8 particles with the Coulomb repulsion 1/r in a periodic 2D cell

8 identical classical particles lie in a periodic cell of area 8, which is a square. They and their images interact by v(r) = 1/r, in a uniform neutralizing background. Enclose e₀, the least value of the energy per particle e.

Bounds, including those on the frustration, are rounded outwards (lower ones down, upper ones up). Gaps come from the printed bounds.

The edges are 2.828, 2.828, and the wave exp(2πik·x) with indices (n₁ n₂) has k² = q/8, where q = n₁² + n₂². Take Ewald's split v = s + w with s = erfc(√π r)/r, and let a hat denote the Fourier transform. Then e = b + ½ Σ s(r) + ½ Σ m ŵ(k). The first sum is over a particle's partners and images, averaged over particles, and the second over k ≠ 0, with m = |Σ exp(2πik·x)|²/64. The constant is b = [−ŝ(0) − w(0)]/2 = −2. Both sums are nonnegative, and a particle's own images give 9.50×10⁻¹³, so e₀ ≥ −2.0000.

A Bravais lattice fits if its reciprocal basis has integer indices with determinant ±8. The best found are:
basis | q | first three r (partners) | ½ Σ s | ½ Σ m ŵ | e, at most
(2 −2) (1 3) | 8, 10 | 1 (2), 1.118 (4), 1.803 (4) | 0.0213 | 0.0213 | −1.9574
(2 2) (2 −2) | 8, 8 | 1 (4), 1.414 (4), 2 (4) | 0.02493 | 0.02493 | −1.9501
(1 2) (3 −2) | 5, 13 | 0.791 (2), 1.275 (2), 1.414 (2) | 0.0616 | 0.0616 | −1.8768
(2 0) (1 4) | 4, 17 | 0.707 (2), 1.414 (2), 1.458 (4) | 0.109 | 0.109 | −1.782
None of 304 numerical descents beats the first.

Following Delsarte and Yudin, move a function g(x) = Σ g_k cos(2πk·x)/8 from the first sum to the second. Both stay nonnegative if g lies below s summed over images and g_k ≥ −ŵ(k), and the bound rises by [g₀ − g(0)]/2. Linear programs find g, and Taylor bounds on boxes prove the inequality. Gaps are relative to the 0.0426 between b and the upper bound. Unused waves have g_k = 0, so their ½ Σ m ŵ is dropped, which is listed for the best trial on the same scale. The relaxed (dual) optimum can give an unused wave an impossible m ≤ −0.002, and the first with k² < 5.5 is named.
q up to | waves | lower bound | gap | dropped | violated | seconds
2 | 8 | −1.9863 | 68% | 50% | m(2 0) = −0.39 | 0.1
5 | 20 | −1.9802 | 54% | 50% | m(4 0) = −0.33 | 0.1
8 | 24 | −1.9721 | 35% | 21% | m(4 0) = −0.33 | 0.1
17 | 56 | −1.9589 | 3.5% | under 0.1% | m(3 3) = −0.012 | 0.2
26 | 88 | −1.9586 | 2.8% | under 0.1% | – | 0.3
40 | 128 | −1.9586 | 2.8% | under 0.1% | – | 0.07
So −1.9586 ≤ e₀ ≤ −1.9574.

Some waves of the best certificate, with m averaged over those related by symmetry (uncertified; 0 means zero within the solvers' tolerance):
indices | number | q | k | ŵ | ŵ + g_k | m, relaxed | m, trial
(1 0) | 4 | 1 | 0.354 | 1.06 | 1.09 | 0 | 0
(1 1) | 4 | 2 | 0.500 | 0.420 | 0.417 | 0 | 0
(2 0) | 4 | 4 | 0.707 | 0.108 | 0.0884 | 0 | 0
(2 1) | 8 | 5 | 0.791 | 0.0601 | 0.0388 | 0 | 0
(2 2) | 4 | 8 | 1.000 | 0.0122 | 0 | 0.41 | 0.50
(3 0) | 4 | 9 | 1.061 | 0.00740 | 0 | 0.19 | 0
(3 1) | 8 | 10 | 1.118 | 0.00454 | 0 | 0.43 | 0.50
(3 2) | 8 | 13 | 1.275 | 0.00110 | 0 | 0.040 | 0
(4 0) | 4 | 16 | 1.414 | 0.000278 | 0.0028 | 0 | 0
Over all waves, and from unrounded values, the trial's ½ Σ (ŵ + g_k) m is under 1% of the gap, and its pairs' s − g is the rest.

The infinite triangular crystal has e = −1.96052. This cell provably frustrates it, by between 0.0019 and 0.0032 per particle.